Partition function of an Ising spin glass on a bipyramid over a 7-gon

Spins σ = ±1 on sites a to i have H = −ΣJσσ′ over 21 bonds.
J = 1: ab, ac, ae, af, ag, ah, bi, cd, ci, de, di, fg, fi, gh
J = −1: ad, bc, bh, ef, ei, gi, hi
Bound ln Z at kT = 2.

Bounds are rounded outwards (lower ones down, upper ones up), and the gaps between them come from the printed numbers.

As a trial state, keep only the tree ae, ag, bi, cd, di, fg, gh, hi. Correlations multiply along it, with t = tanh(1/2) = 0.4621, so the other bonds' J⟨σσ⟩ are: ab via ghi, −t⁴; ac via ghid, −t⁵; ad via ghi, t⁴; af via g, t²; ah via g, t²; bc via id, −t³; bh via i, t²; ci via d, t²; de via ihga, −t⁵; ef via ag, −t³; ei via agh, t⁴; fi via gh, −t³; gi via h, t². Gibbs–Bogoliubov adds (5t² − 3t³ + t⁴ − 2t⁵)/T to 9 ln 2 + 8 ln cosh(1/2), so ln Z ≥ 7.586. Retuning the tree's correlations gives 7.794, with gh moving most, to 0.81.

If a random tree contains each bond with probability ρ, then H is the mean of tree models with couplings J/ρ, and convexity bounds ln Z from above. With the three trees
ac, ae, af, ag, bh, ci, di, hi
ah, bi, cd, de, ei, fi, gi, hi
ab, ad, ag, bc, bi, ef, fg, gh
equally likely, ln Z ≤ 9 ln 2 + 6 ln cosh(3/2) + 2 ln cosh(3/4) ≤ 11.888. Over all 35,287 spanning trees, ρ is the effective resistance: 179/497 on ab, ac, ad, ae, af, ag, ah, bi, ci, di, ei, fi, gi, hi; 30/71 on bc, bh, cd, de, ef, fg, gh. That gives 11.763.

Any n sites can hold Σρ ≤ n − 1, and within that limit the best ρ evens out |J|/ρ. The densest part is the whole graph, with Σ|J| = 21 for eight tree bonds. So ln Z ≤ 9 ln 2 + 8 ln cosh(21/16) ≤ 11.753, whatever the signs.

Splitting Z by the relative signs of some spins merges them into one, which feels the sum of their fields. Each line bounds one branch's ln Z with its own best ρ, after any constant ΣJσσ′/T among the merged spins.
a = i: field 2b + 2c + 2f; 8 ln 2 + 2 ln cosh(5/4) + ln cosh(1) + 4 ln cosh(3/4) ≤ 8.2836
a = −i: field −2d + 2e + 2g + 2h; 8 ln 2 + 4 ln cosh(5/4) + ln cosh(1) + 2 ln cosh(3/4) ≤ 9.0385
a = i = d: field 2b + 3c + e + 2f; 7 ln 2 + 2 ln cosh(3/2) + 2 ln cosh(1) + 2 ln cosh(3/4) ≤ 7.9471
a = i = −d: field 2b + c − e + 2f; 7 ln 2 + 4 ln cosh(1) + 2 ln cosh(3/4) ≤ 7.1037
a = −i = d: field c + 3e + 2g + 2h; −1 + 7 ln 2 + ln cosh(3/2) + 2 ln cosh(5/4) + ln cosh(1) + 2 ln cosh(3/4) ≤ 6.9293
a = −i = −d: field −c + e + 2g + 2h; 1 + 7 ln 2 + 2 ln cosh(5/4) + 4 ln cosh(3/4) ≤ 8.1566
a = i = d = b: field 2c + e + 2f − h; 1 + 6 ln 2 + 3 ln cosh(1) + 2 ln cosh(3/4) ≤ 6.9768
a = i = d = −b: field 4c + e + 2f + h; −1 + 6 ln 2 + ln cosh(2) + 2 ln cosh(1) + 2 ln cosh(3/4) ≤ 5.8680
a = i = −d = b: field −e + 2f − h; 1 + 6 ln 2 + 2 ln cosh(1) + 2 ln cosh(3/4) ≤ 6.5430
a = i = −d = −b: field 2c − e + 2f + h; −1 + 6 ln 2 + 3 ln cosh(1) + 2 ln cosh(3/4) ≤ 4.9768
a = −i = d = b: field 3e + 2g + h; −1 + 6 ln 2 + ln cosh(3/2) + 3 ln cosh(1) ≤ 5.3157
a = −i = d = −b: field 2c + 3e + 2g + 3h; −1 + 6 ln 2 + 3 ln cosh(3/2) + 2 ln cosh(1) ≤ 6.5928
a = −i = −d = b: field −2c + e + 2g + h; 1 + 6 ln 2 + 3 ln cosh(1) + 2 ln cosh(3/4) ≤ 6.9768
a = −i = −d = −b: field e + 2g + 3h; 1 + 6 ln 2 + 2 ln cosh(3/2) + 2 ln cosh(3/4) ≤ 7.3863
The table sums Z over these branches and those of further splits, giving each its own retuned tree for the lower bound. The spins are picked greedily for the upper bound, in an untimed search. Gaps are relative to ln Z − 9 ln 2, which by enumeration is 2.085.
spins merged | ln Z ≥ | ln Z ≤ | gap | time
ai | 8.055 | 9.424 | 66% | 0.07 s
aid | 8.133 | 9.054 | 44% | 0.1 s
aidb | 8.211 | 8.680 | 22% | 0.2 s
aidbf | 8.287 | 8.414 | 6.1% | 0.3 s
aidbfg | 8.322 | 8.323 | 0.048% | 0.04 s

Of 14 rings of 3 bonds, abc, abh, acd, ade, aef, bci, dei and fgi are frustrated; of 35 rings of 4 bonds, 20 are frustrated. Enumeration gives the levels −9 (×22), −7 (×32), −5 (×42), −3 (×78), … and ln Z = 8.323. Bethe's choice ρ = 1 gives 8.761, which the bounds already show to be too high. At other temperatures, without branching, ln Z is bounded as follows.
T | tree ≥ | exact | reweighted ≤
8 | 6.31 | 6.40 | 6.67
4 | 6.57 | 6.84 | 7.85
1 | 11.58 | 12.31 | 21.74
1/2 | 20.18 | 21.12 | 42.70